Consistent marginals for the J₁–J₂ Heisenberg chain

Each site n ∈ ℤ has a spin ½, with Pauli matrices Xₙ, Yₙ, Zₙ, and

H = Σₙ [XₙXₙ₊₁ + YₙYₙ₊₁ + ZₙZₙ₊₁ + 0.75 (XₙXₙ₊₂ + YₙYₙ₊₂ + ZₙZₙ₊₂)].

Bound the ground-state energy per site, e, by requiring a cluster's density matrix to look translation invariant.

Gaps and percentages come from the printed, rounded numbers, unless stated otherwise.

On sites 1…4, sharing each term equally among its copies gives

K = (1/3) (X₁X₂ + X₂X₃ + X₃X₄ + Y₁Y₂ + Y₂Y₃ + Y₃Y₄ + Z₁Z₂ + Z₂Z₃ + Z₃Z₄) + (3/8) (X₁X₃ + X₂X₄ + Y₁Y₃ + Y₂Y₄ + Z₁Z₃ + Z₂Z₄),

whose translates add up to H. The sectors of K begin at −(21 + 2√21)/12 ≈ −2.514 for even parity of the number of steps down from all spins up and −13/12 for odd. So e ≥ −2.514 (bounds are verified and rounded outwards). Averaged over translations, the true state has the same reduced density matrix (marginal) on sites 1, 2, 3 and on 2, 3, 4, and minimizing ⟨K⟩ under that condition raises the bound to −2.25. To see what matters, each row below requires one more operator to have the same mean on all its copies in the cluster. Each was picked for its gain and simplicity, from up to 13 tried at that step.

operator | copies' means in the previous optimal density matrix | e ≥ | part of the full gain so far | lost if only this row is dropped (from unrounded values)
XₙXₙ₊₁ | −0.55, 0.32, −0.55 | −2.356 | 60% | 14%
YₙYₙ₊₁ | −0.30, 0.30, −0.30 | −2.287 | 86% | 14%
ZₙZₙ₊₁ | −0.22, 0.22, −0.22 | −2.25 | 100% | 14%

The multipliers of these conditions add terms that cancel between translates. Rounded, they give the certificate

K′ = 0.25 X₁X₂ + 0.5 X₂X₃ + 0.25 X₃X₄ + 0.25 Y₁Y₂ + 0.5 Y₂Y₃ + 0.25 Y₃Y₄ + 0.25 Z₁Z₂ + 0.5 Z₂Z₃ + 0.25 Z₃Z₄ + 0.375 X₁X₃ + 0.375 X₂X₄ + 0.375 Y₁Y₃ + 0.375 Y₂Y₄ + 0.375 Z₁Z₃ + 0.375 Z₂Z₄.

The sectors of K′ begin at −2.25 for even parity and −1.531 for odd. So e ≥ −2.25.

Matrix-product states of bond dimension χ give e ≤ −1.523 (χ = 2), −1.615 (χ = 4), −1.633 (χ = 8) and −1.634 (χ = 16 to 32). The best product state found has −0.917, so the correlation energy is about 0.717. The table's three lower bounds impose no condition, equal means for the terms of H, and equal marginals. The gap from the third to −1.634 is given relative to the correlation energy.

cluster | states | no condition | terms of H | marginals | gap | time
1, 2, 3 | 8 | −2.25 | −2.25 | −2.25 | 86% | 0.4 s
1…4 | 16 | −2.514 | −2.25 | −2.25 | 86% | 0.03 s
1…5 | 32 | −1.958 | −1.764 | −1.764 | 18% | 0.04 s
1…6 | 64 | −2.092 | −1.753 | −1.75001 | 16% | 0.06 s
1…7 | 128 | −1.811 | −1.695 | −1.673 | 5.4% | 0.4 s

Hence −1.673 ≤ e ≤ −1.634. The lower bound comes from the marginals on sites 1…7, by a separate certificate that is not printed. On sites 1…7, operators outside H close 36% of the gap left at −1.695.

uncertified mean | optimum on 4 spins | on 7 | trial state
XₙXₙ₊₁ | 0.000 | −0.253 | −0.299
YₙYₙ₊₁ | 0.000 | −0.253 | −0.299
ZₙZₙ₊₁ | 0.000 | −0.253 | −0.299
XₙXₙ₊₂ | −1.000 | −0.406 | −0.328
YₙYₙ₊₂ | −1.000 | −0.406 | −0.328
ZₙZₙ₊₂ | −1.000 | −0.406 | −0.328

The optimum has entropy under 0.01 bits on sites 1…4 but 1.00 on 1, 2, 3, a drop that no translation-invariant state can have. On 1…7 the drop is 0.22 bits.

With coefficient g on O = ZₙZₙ₊₂, equal marginals within sites 1…6 and freshly optimized trial states with χ ≤ 16 give:

g | e ≥ | e ≤ | product state | gap | ⟨O⟩ at the optimum | in the trial state
0.375 | −1.626 | −1.549 | −0.917 | 12% | −0.333 | −0.108
0.75 | −1.75001 | −1.634 | −0.917 | 16% | −0.333 | −0.328
1.125 | −1.931 | −1.787 | −1.125 | 22% | −0.606 | −0.481
1.5 | −2.179 | −1.993 | −1.500 | 38% | −0.709 | −0.619
2.25 | −2.758 | −2.574 | −2.250 | 57% | −0.823 | −0.865